Zero-range trimers of one atom each of ¹⁷⁴Yb, ²³Na and ⁶Li

One atom each of ¹⁷⁴Yb, ²³Na and ⁶Li are at rest in the continuum, with orbital angular momentum L = 0. Units are such that ħ²/2m = 1/29, 6/23 and 1. The ¹⁷⁴Yb–²³Na, ¹⁷⁴Yb–⁶Li and ²³Na–⁶Li pairs have zero-range s-wave forces, which act only while the third particle's wave number q is below Λ = 1. The scattering length is a₁ = −20, −100, −3000, ∞, 5000, 200 or 20 for the first, with a₂ = −300 and a₃ = −300. Enclose the trimers' energies E = −B.

Bounds and ranges are rounded outwards (lower ends down, upper ends up), with λ and each entry of Schur's maximum rounded up. Percentage excesses come from the printed bounds.

Counting levels. Below the dimer threshold, the number of levels under −B equals the number of eigenvalues above 1 of the Skorniakov–Ter-Martirosian kernel K(q, q′) on 0 < q < Λ (Birman–Schwinger). With k = ħ²/2m, a pair ij and its spectator l have kinetic energy κp² + νq², where κ = kᵢ + kⱼ and ν = kₗ + kᵢkⱼ/κ, and d(q) is the pair's inverse scattering amplitude. Passing a particle k from a pair κ to a pair κ′ contributes w/(π sin φ) times the Legendre function Q₀(z) = artanh(1/z), where sin φ = k/√(κκ′) and w counts the exchanges:
¹⁷⁴Yb–²³Na has κ ≈ 0.2954 and ν = 203/197, so d₁(q) = √(3.489q² + (667/197)B) − 1/a₁;
¹⁷⁴Yb–⁶Li has κ = 30/29 and ν ≈ 0.2942, so d₂(q) = √(0.2844q² + (29/30)B) − 1/a₂;
²³Na–⁶Li has κ = 29/23 and ν = 7/29, so d₃(q) = √(0.1914q² + (23/29)B) − 1/a₃;
w = 1 and sin φ ≈ 0.06238 give K₁₂ ≈ 5.102 Q₀[((30/29)q² + 0.2954q′² + B)/((2/29)qq′)]/√(d₁(q) d₂(q′));
w = 1 and sin φ ≈ 0.4275 give K₁₃ ≈ 0.7446 Q₀[((29/23)q² + 0.2954q′² + B)/((12/23)qq′)]/√(d₁(q) d₃(q′));
w = 1 and sin φ ≈ 0.8756 give K₂₃ ≈ 0.3635 Q₀[((29/23)q² + (30/29)q′² + B)/(2qq′)]/√(d₂(q) d₃(q′)).
K is symmetric, and its other blocks vanish. These decimals are rounded, and everything is calculated from the unrounded κ, ν and sin φ.

Scale invariance. At B = 1/a = 0 and without the cut-off, each block multiplies q^(is − 1/2) by 2w sinh(φs)/[s sin 2φ cosh(πs/2)], with q measured in units of √κ. At s = 0 these form the matrix [0, 1.0026, 1.1430; 1.0026, 0, 2.5220; 1.1430, 2.5220, 0], whose top eigenvalue is at most λ = 3.235. It falls to 1 at s₀ ∈ [1.32169, 1.32170], so when every a is infinite there is an Efimov tower, with energy ratios tending to exp(2π/s₀) ≈ 116.0. Since Q₀ is positive and falls as B grows, Schur's test rules out levels below −B if d(q) ≥ λq√(ν/κ) for all q < Λ. Take a₁ = 200, where the threshold is at B ≈ 7.384×10⁻⁶. The worst q is Λ, so B ≤ max of κ(λΛ√(ν/κ) + 1/a)² − νΛ², that is of 9.78, 2.78 and 2.28.

Sharper tests. A trace of K² or K⁴ below 1 also excludes levels. For two-sided bounds, K is interpolated at n Gauss points on each of about 8 panels (more at shallower depths). Analyticity bounds the error in the Hilbert–Schmidt norm by a δ ∝ 3⁻ⁿ, and no eigenvalue moves by more. For the lowest level:
test | B ≥ | B ≤ | its excess over the best lower bound | time
Schur's test | – | 9.78 | 20066% | <0.01 s
tr K² < 1 | – | 0.0954 | 97% | 0.2 s
tr K⁴ < 1 | – | 0.0612 | 26% | 0.2 s
n = 7, δ ≈ 0.086 | 0.025 | 0.067 | 38% | 0.4 s
n = 10, δ ≈ 0.0032 | 0.0479 | 0.0491 | 1.2% | 0.3 s
n = 14, δ ≈ 3.9×10⁻⁵ | 0.048490 | 0.048506 | 0.017% | 0.4 s
n = 19, δ ≈ 1.6×10⁻⁷ | 0.04849794 | 0.04849808 | 0.00029% | 0.6 s
At that level K's largest eigenvalues in size are about 1.000, −0.793, −0.213, 0.177 and −0.156; all but the 1 are slack in the traces. The leading eigenvector is 17% ¹⁷⁴Yb–²³Na, 41% ¹⁷⁴Yb–⁶Li and 42% ²³Na–⁶Li. As the depth below threshold shrinks, the three highest eigenvalues rise (uncertified; the trace runs over all, unrounded):
depth | first | second | third | tr K²
5 | 0.0225 | 9.2×10⁻⁵ | 7.0×10⁻⁷ | 0.0008553
0.5 | 0.2711 | 0.0146 | 0.00128 | 0.1235
0.05 | 0.9894 | 0.1735 | 0.0417 | 1.697
0.005 | 1.681 | 0.5271 | 0.1834 | 5.271
0.0005 | 2.114 | 0.9175 | 0.3953 | 9.208
5×10⁻⁶ | 2.438 | 1.400 | 0.7550 | 14.33
5×10⁻⁸ | 2.476 | 1.487 | 0.8352 | 15.25

The spectrum, with n = 19 (14 for the last column) and up to five levels. Depths are measured from the threshold.
a₁ | threshold B | depths of the levels | any other is shallower than
−20 | 0 | [0.04686, 0.04687]; [0.0001970, 0.0001971] | 1×10⁻⁹
−100 | 0 | [0.04803, 0.04804]; [0.0002580, 0.0002581] | 1×10⁻⁹
−3000 | 0 | [0.04833, 0.04834]; [0.0002827, 0.0002828] | 1×10⁻⁹
∞ | 0 | [0.04834, 0.04835]; [0.0002837, 0.0002838] | 1×10⁻⁹
5000 | 1.181×10⁻⁸ | [0.04834, 0.04835]; [0.0002842, 0.0002843] | 1×10⁻⁹
200 | 7.384×10⁻⁶ | [0.04849, 0.04850]; [0.0002919, 0.0002920] | 1×10⁻⁹
20 | 0.0007384 | [0.04925, 0.04926]; [3.895×10⁻⁷, 3.901×10⁻⁷] | 7×10⁻⁸
At a₁ = −20, −100 and −3000 the trimer is Borromean, as no pair binds.